Casimir inequalities for the spin-½ Heisenberg dimer–plaquette chain

Each cell n ∈ ℤ has spins aₙ, bₙ, cₙ and dₙ of length ½ (ħ = 1), and

H = Σₙ [4 (aₙ·bₙ + aₙ·cₙ + bₙ·dₙ + cₙ·dₙ) + 2 bₙ·cₙ + dₙ·aₙ₊₁].

Bound the ground-state energy per cell, e, in exact rationals by adding angular momenta.

Bounds and percentage ranges are rounded outwards (lower ends down, upper ends up). The gap and percentages come from the printed bounds.

Averaged over n, let x = ⟨aₙ·bₙ + aₙ·cₙ + bₙ·dₙ + cₙ·dₙ⟩/4, y = ⟨bₙ·cₙ⟩ and z = ⟨dₙ·aₙ₊₁⟩, so that e = 16x + 2y + z. A block here is two groups of spins, with one coupling inside each and one between them. The pairs in a group of total length A add up to [A(A + 1) − Σs(s + 1)]/2, and groups of lengths A ≥ B have a scalar product in [−B(A + 1), AB]. A block's lowest level, averaged over its images under the lattice's symmetries, is a linear inequality on the means, and a linear program combines these.

Single bonds give x ≥ −3/4, y ≥ −3/4 and z ≥ −3/4, so e ≥ −12 − 3/2 − 3/4 = −57/4 = −14.25.

Blocks of three spins:
- a₁·(b₁ + c₁) ≥ −½×(1 + 1), so x ≥ −1/2 (the last optimum had −3/4).
- (a₁ + b₁ + c₁)² ≥ 3/4 (spin ½ or more) puts its three pairs' sum at or above (3/4 − 3×3/4)/2, so 2x + y ≥ −3/4 (was −9/4).
- d₁·(c₁ + a₂) ≥ −½×(1 + 1), so x + z ≥ −1 (was −3/2).
Then e = 11x + 2(2x + y) + (x + z) ≥ −11/2 − 3/2 − 1 = −8. An optimal point is x = −1/2, y = 1/4, z = −1/2.

Blocks of four spins:
- d₁·(b₁ + c₁ + a₂) ≥ −½×(3/2 + 1), so 2x + z ≥ −5/4 (was −3/2).
Then e = 10x + 2(2x + y) + (2x + z) ≥ −5 − 3/2 − 5/4 = −31/4 = −7.75. An optimal point is x = −1/2, y = 1/4, z = −1/4. Such blocks of five or six gain nothing in x, y and z alone.

All two-group blocks of up to six among seven consecutive spins (ordered a₁, b₁, c₁, d₁, a₂, …), with 11 unknowns, stay at −31/4.

From above, take products of blocks in which two groups at full length are coupled to their least total spin. The projection theorem gives the moments, and a bond between blocks has their product. Periods of 1 and 2 cells were searched.
- Single spins, repeated every two cells: point a₁, d₁, b₂, c₂ up and b₁, c₁, a₂, d₂ down. Then x = −1/4, y = 1/4 and z = −1/4, so e ≤ −15/4 = −3.75.
- Pairs, repeated every cell: couple a₁ with b₁ to a singlet, so that ⟨a₁·b₁⟩ = −3/4; likewise c₁ with d₁. Then x = (−2×3/4 + 2×0)/4 = −3/8, y = 0 and z = 0, so e ≤ −6.
- Up to five spins, repeated every cell: couple a₁ + d₁ (spin 1) with b₁ + c₁ (spin 1) to a singlet, so that, for example, ⟨a₁·b₁⟩ = −1/2. Then x = −1/2, y = 1/4 and z = 0, so e ≤ −15/2 = −7.5.

Numerically, locally translation-invariant density matrices on 11 spins certify e ≥ −7.51969 (1 s for the best cluster tried), and a matrix-product state of bond dimension 16 certifies e ≤ −7.51957 (0.7 s). The gap between the rational bounds −31/4 and −15/2 is 0.250, about 3.3% of |e| ≈ 7.51957. By the numerical bounds, the rational lower bound's own error is 92 to 93% of that gap.

The matrix-product state has x = −0.4987, y = 0.2500 and z = −0.0401 (uncertified). Its excess over −31/4 is the sum of each inequality's slack times its multiplier:

inequality | slack | multiplier | product
x ≥ −1/2 | 0.0013 | 10 | 0.0130
2x + y ≥ −3/4 | 0.0026 | 2 | 0.0052
2x + z ≥ −5/4 | 0.2125 | 1 | 0.2125

These products, from the rounded means, add up to 0.2307.

With coupling J on the z bonds, e = 16x + 2y + Jz. The inequalities above give:

J | optimal x, y, z | e ≥
0 to 6 | −1/2, 1/4, −1/4 | −15/2 − (1/4)J
6 to 16 | −1/4, −1/4, −3/4 | −9/2 − (3/4)J